A two-dimensional donor in a disc with a harmonic potential and a Neumann wall: local-energy bounds

In effective atomic units, H = −½∇² − 1/r + 0.005r² acts in the 2D continuum region r < 4, with ∂ψ/∂r = 0 at r = 4. States go as e^(imφ). Bound E, the lowest level with m = −1, from both sides. Levels are counted within that sector.

Bounds are rounded outwards (lower ones down, upper ones up). Gaps come from the printed numbers.

Put r = 4x and write the radial function as r f(x). On 0 < x < 1,
  Hf = [−25x f″ − 75f′ − (200 − 64x³)f]/(800x).
The boundary condition is f′(1) = −f(1). If f > 0 inside, E lies between the extremes of the local energy e = Hf/f (Barta). For e to stay finite, f needs f′(0) = −(8/3)f(0) (the cusp).

For f = a₀ + a₁x + a₂x² that means 8a₀ + 3a₁ = 0 and a₀ + 2a₁ + 3a₂ = 0, so f = 9 − 24x + 13x². It has a zero between 0 and 3/4, since f(3/4) = −27/16, and gives no bound.

Degree 3 allows:
  f = 9 − 24x + 25x² − 9x³,
  f′ = −24 + 50x − 27x²,
  f″ = 50 − 54x,
  800x·Hf = −200x − 1625x² + 2376x³ − 1536x⁴ + 1600x⁵ − 576x⁶,
  e = (−200 − 1625x + 2376x² − 1536x³ + 1600x⁴ − 576x⁵)/(7200 − 19200x + 20000x² − 7200x³).
Expand both polynomials in x^j(1 − x)^(5 − j):
j | numerator | denominator | ratio
0 | −200 | 7200 | −0.028
1 | −2625 | 16800 | −0.156
2 | −6124 | 15200 | −0.403
3 | −6158 | 9600 | −0.641
4 | −1844 | 4800 | −0.384
5 | 39 | 800 | 0.049
The denominators are positive, so f has no other zero and e is a weighted mean of the ratios. Rows 3 and 5, rounded outwards, prove −0.642 ≤ E ≤ 0.049. Subdivision sharpens that to −0.383 ≤ E ≤ 0.049, with e least near x = 0.67.

Degree 6 does better:
  f = 18 − 48x + 65x² − 56x³ + 33x⁴ − 12x⁵ + 2x⁶,
  f′ = −48 + 130x − 168x² + 132x³ − 60x⁴ + 12x⁵,
  f″ = 130 − 336x + 396x² − 240x³ + 60x⁴,
  800x·Hf = −3400x + 8000x² − 7448x³ + 828x⁴ + 4160x⁵ − 3984x⁶ + 2112x⁷ − 768x⁸ + 128x⁹,
  e = (−850 + 2000x − 1862x² + 207x³ + 1040x⁴ − 996x⁵ + 528x⁶ − 192x⁷ + 32x⁸)/(3600 − 9600x + 13000x² − 11200x³ + 6600x⁴ − 2400x⁵ + 400x⁶).
Expand both polynomials in x^j(1 − x)^(8 − j):
j | numerator | denominator | ratio
0 | −850 | 3600 | −0.2361
1 | −4800 | 19200 | −0.2500
2 | −11662 | 46600 | −0.2503
3 | −16565 | 66800 | −0.2480
4 | −15355 | 61600 | −0.2493
5 | −9606 | 37600 | −0.2555
6 | −3880 | 15000 | −0.2587
7 | −901 | 3600 | −0.2503
8 | −93 | 400 | −0.2325
Rows 6 and 8 prove −0.2587 ≤ E ≤ −0.2325. Subdivision sharpens that to −0.2528 ≤ E ≤ −0.2325, with e least near x = 0.71.

The next level in the sector is Δ ≈ 0.543 higher. Polynomials fitted to flatten e about a numerical solution's energy, checked exactly, give:
degree | lower | upper | gap/Δ | seconds
4 | −0.285 | −0.203 | 0.15 | 0.008
6 | −0.2497 | −0.2474 | 0.0042 | 0.01
8 | −0.248582 | −0.248545 | 6.8e-5 | 0.01
10 | −0.24856388 | −0.24856345 | 7.9e-7 | 0.02

At E ≈ −0.2486 the eigenfunction's series begins 1 − 2.67x + 3.66x² − 3.37x³ + 2.44x⁴ − 1.52x⁵, and f/18 begins 1 − 2.67x + 3.61x² − 3.11x³ + 1.83x⁴ − 0.667x⁵. The printed f of degree 6 has ⟨r⟩ ≈ 2.580, against 2.575 for the eigenfunction (both uncertified). Its bounds are 0.037 Δ apart, while its mean energy is only 2.0e-5 Δ above E (from unrounded values).

The sector's lowest level of H + g/r is concave in g, with slope ⟨1/r⟩. Local-energy bounds put it above −0.2027 at g = 0.1, above −0.2967 at g = −0.1 and below −0.2485 at g = 0. The two chords give 0.458 ≤ ⟨1/r⟩ ≤ 0.482.